Moment hierarchy for the transverse-field Ising ferromagnet on the pendant-spin fluorite net, J = (−1, −1, −1), h = 2.5

Spins 1/2 with Pauli matrices X, Y, Z sit on the infinite fluorite net with one extra site hanging from every site. Its 3D cell has six sites (A, B1, B2, C, D1, D2), and B1(−1,0,0) is B1 shifted by (−1,0,0) cells. Each cell's eleven bonds form three symmetry classes:
class 1, J₁ = −1: A–B1, A–B1(−1,0,0), A–B1(0,−1,0), A–B1(0,0,1), A–B2, A–B2(1,0,0), A–B2(0,1,0), A–B2(0,0,−1) (making a connected net)
class 2, J₂ = −1: A–C (to the pendant sites, making dimers)
class 3, J₃ = −1: B1–D2, B2–D1 (to the pendant sites, making dimers)
H = Σ J ZᵢZⱼ − h Σ Xᵢ counts each bond once, with h = 2.5. Bound the ground-state energy per site, e.

Bounds and proved ranges are rounded outwards (lower ends down, upper ends up). Gaps and percentages come from the printed numbers.

Let z₁, z₂, z₃ be the means of ⟨ZZ⟩ over each class and x(A), x(B), x(C), x(D) those of ⟨X⟩ over each letter's sites. Then e = −(4/3)z₁ − (1/6)z₂ − (1/3)z₃ − (5/12)x(A) − (5/6)x(B) − (5/12)x(C) − (5/6)x(D). Squares give a first bound. Products are symmetrized, so that anticommuting strings cancel, and a string outside H is bounded by ±1.
Call A site 0 and B1, B2, B1(−1,0,0), B1(0,−1,0), B1(0,0,1), B2(1,0,0), B2(0,1,0), B2(0,0,−1), C sites 1 to 9, with T₁ = Z₀Z₁+Z₀Z₂+Z₀Z₃+Z₀Z₄+Z₀Z₅+Z₀Z₆+Z₀Z₇+Z₀Z₈, T₂ = Z₀Z₉ and T₃ = X₀. For V = −1.5 + 0.1 T₁ + T₃,
  0 ≤ V² = 2.25 − 0.3 T₁ − 3T₃ + 0.01 T₁² + 0.2 T₁T₃ + T₃².
On average T₁ = 8z₁, T₃ = x(A), T₁² ≤ 64, T₁T₃ = 0 and T₃² = 1, so −2.4 z₁ − 3x(A) ≥ −3.89.
Call B1 site 0 and A, A(1,0,0), A(0,1,0), A(0,0,−1), D2 sites 1 to 5, with T₁ = Z₀Z₁+Z₀Z₂+Z₀Z₃+Z₀Z₄, T₂ = Z₀Z₅ and T₃ = X₀. For V = −1.5 + 0.3 T₁ + T₃,
  0 ≤ V² = 2.25 − 0.9 T₁ − 3T₃ + 0.09 T₁² + 0.6 T₁T₃ + T₃².
On average T₁ = 4z₁, T₃ = x(B), T₁² ≤ 16, T₁T₃ = 0 and T₃² = 1, so −3.6 z₁ − 3x(B) ≥ −4.69.
Call C site 0 and A site 1, with T₁ = Z₀Z₁ and T₂ = X₀. For V = −1.1 + 0.4 T₁ + T₂,
  0 ≤ V² = 1.21 − 0.88 T₁ − 2.2 T₂ + 0.16 T₁² + 0.8 T₁T₂ + T₂².
On average T₁ = z₂, T₂ = x(C), T₁² = 1, T₁T₂ = 0 and T₂² = 1, so −0.88 z₂ − 2.2 x(C) ≥ −2.37.
Call D1 site 0 and B2 site 1, with T₁ = Z₀Z₁ and T₂ = X₀. For V = −1.1 + 0.4 T₁ + T₂,
  0 ≤ V² = 1.21 − 0.88 T₁ − 2.2 T₂ + 0.16 T₁² + 0.8 T₁T₂ + T₂².
On average T₁ = z₃, T₂ = x(D), T₁² = 1, T₁T₂ = 0 and T₂² = 1, so −0.88 z₃ − 2.2 x(D) ≥ −2.37.
Multiplying by 5/36, 5/18, 0.1894 and 25/66 and adding gives e ≥ −3.18967 + R, with the remainder R = 0.000006 z₂ + 0.00002 x(C) (rounded away from zero). Since z₂ ≥ −1 and x(C) ≥ −1, R ≥ −0.00003. So e ≥ −3.1897.

Any state bounds e from above. These repeat a unit along the given cell vectors, perhaps with commuting or disjoint gates on top, so that interval arithmetic can evaluate them on the infinite lattice.
optimized unit | repeated by | e ≤
six unentangled spins | (1,0,0) (0,1,0) (0,0,1) | −2.9719
six spins with 11 commuting gates exp(−iθSᶻSᶻ), one a bond, in local axes | (1,0,0) (0,1,0) (0,0,1) | −2.9808
one 16-site and one 8-site cluster | (1,0,0) (1,−2,0) (0,1,2) | −2.9796
one 16-site and one 8-site cluster joined by three 4-site gates | (1,1,1) (1,−1,1) (1,−1,−1) | −2.9803

The matrix ⟨P†Q⟩ over any list of operators is positive semidefinite in every state. A ground state averaged over symmetries keeps its energy, so entries can be equated under translations and 48 point operations, and many vanish or coincide by spin symmetries and time reversal. Optimizing over the remaining entries, or moments, is a semidefinite program, whose dual certificate is verified in interval arithmetic. Lists are centred on A, B1, C and D1, with 1 included, and reach is the sum of an operator's sites' distances from the centre, in bonds. For example, with A, B1, C, B2 as sites 0 to 3, the matrix's real part includes
P \ Q | Z₀ | Z₁ | Z₂ | Z₃ | iY₀
Z₀ | 1 | z₁ | z₂ | z₁ | x(A)
Z₁ | z₁ | 1 | ⟨Z₁Z₂⟩ | ⟨Z₁Z₃⟩ | 0
Z₂ | z₂ | ⟨Z₁Z₂⟩ | 1 | ⟨Z₁Z₂⟩ | 0
Z₃ | z₁ | ⟨Z₁Z₃⟩ | ⟨Z₁Z₂⟩ | 1 | 0
iY₀ | x(A) | 0 | 0 | 0 | 1

rung | operators added (how many at each centre) | moments | e ≥ | relative gap to −2.9808 | seconds
1 | X, Y, Z to reach 1 (30+18+6+6); H's own bond strings to reach 1 (9+5+1+1) | 39 | −3.0286 | 1.6% | <0.1
2 | X, Y, Z to reach 3 (270+234+90+96); H's own bond strings to reach 5 (125+119+41+37) | 548 | −3.0009 | 0.67% | 3
3 | other Pauli strings on bonds to reach 1 (72+40+8+8) | 932 | −2.9848 | 0.13% | 4
4 | other Pauli strings on bonds to reach 3 (328+296+72+40) | 1815 | −2.9829 | 0.070% | 13

Starting from rung 3's −2.9848, each group of operators is either dropped or extended by one shell, and the extensions' gains were used to choose rung 4:
operators | e ≥ if dropped | next reach (how many) | moments | e ≥ if extended
X, Y, Z | −2.9996 | 4 (540+552+270+234) | 1540 | −2.9840
H's own bond strings | −2.9850 | 7 (293+275+125+119) | 1320 | −2.9847
other Pauli strings on bonds | −3.0009 | 3 (328+296+72+40) | 1815 | −2.9829
Dropping other Pauli strings on bonds costs most, 0.0161 or 403% of that rung's gap. Of the extensions that were run, that of other Pauli strings on bonds gains most, 0.0019 or 48% of that rung's gap.

Rung 4 raises the −3.1897 worked out above to −2.9829, with a separate certificate that isn't printed. So −2.9829 ≤ e ≤ −2.9808. Quantum Monte Carlo on 1296 sites at temperature 1/10 gives an uncertified −2.9813 ± 0.0007. Minimizing and maximizing a mean under rung 3 and e ≤ −2.9808 bounds it too.
symmetry-averaged mean | rung 4, uncertified | best trial state | proved range
z₁ | 0.786 | 0.790 | 0.732 to 0.831
z₂ | 0.340 | 0.339 | 0.218 to 0.455
z₃ | 0.305 | 0.304 | not run
x(A) | 0.354 | 0.345 | not run
x(B) | 0.541 | 0.536 | not run
x(C) | 0.936 | 0.936 | not run
x(D) | 0.946 | 0.946 | 0.911 to 0.972
ZZ on A–D1 (2 steps) | 0.295 | not run | 0.207 to 0.379
ZZ on A–A(1,0,0) (2 steps) | 0.871 | not run | 0.803 to 0.921
ZZ on A–B1(1,−1,0) (3 steps) | 0.781 | not run | 0.721 to 0.829
ZZ on A–C(1,0,0) (3 steps) | 0.325 | not run | not run
ZZ on A–D1(1,1,0) (4 steps) | 0.292 | not run | not run

At other values of h, rung 3 and a state with commuting gates, its repeating unit and angles chosen afresh for each row, give these bounds, beside some of the rung's uncertified means:
h | e ≥ | e ≤ | relative gap | x(A) | x(B) | x(C) | x(D) | ZZ on A–D1
1 | −2.0863 | −2.0861 | 0.0096% | 0.12 | 0.22 | 0.71 | 0.72 | 0.69
1.5 | −2.3415 | −2.3406 | 0.038% | 0.19 | 0.33 | 0.84 | 0.85 | 0.52
2 | −2.6449 | −2.6427 | 0.083% | 0.27 | 0.44 | 0.90 | 0.91 | 0.39
3 | −3.3556 | −3.3492 | 0.19% | 0.46 | 0.64 | 0.96 | 0.97 | 0.22
3.5 | −3.7545 | −3.7449 | 0.26% | 0.57 | 0.73 | 0.97 | 0.98 | 0.16
4.5 | −4.6301 | −4.6145 | 0.34% | 0.80 | 0.89 | 0.99 | 0.99 | 0.06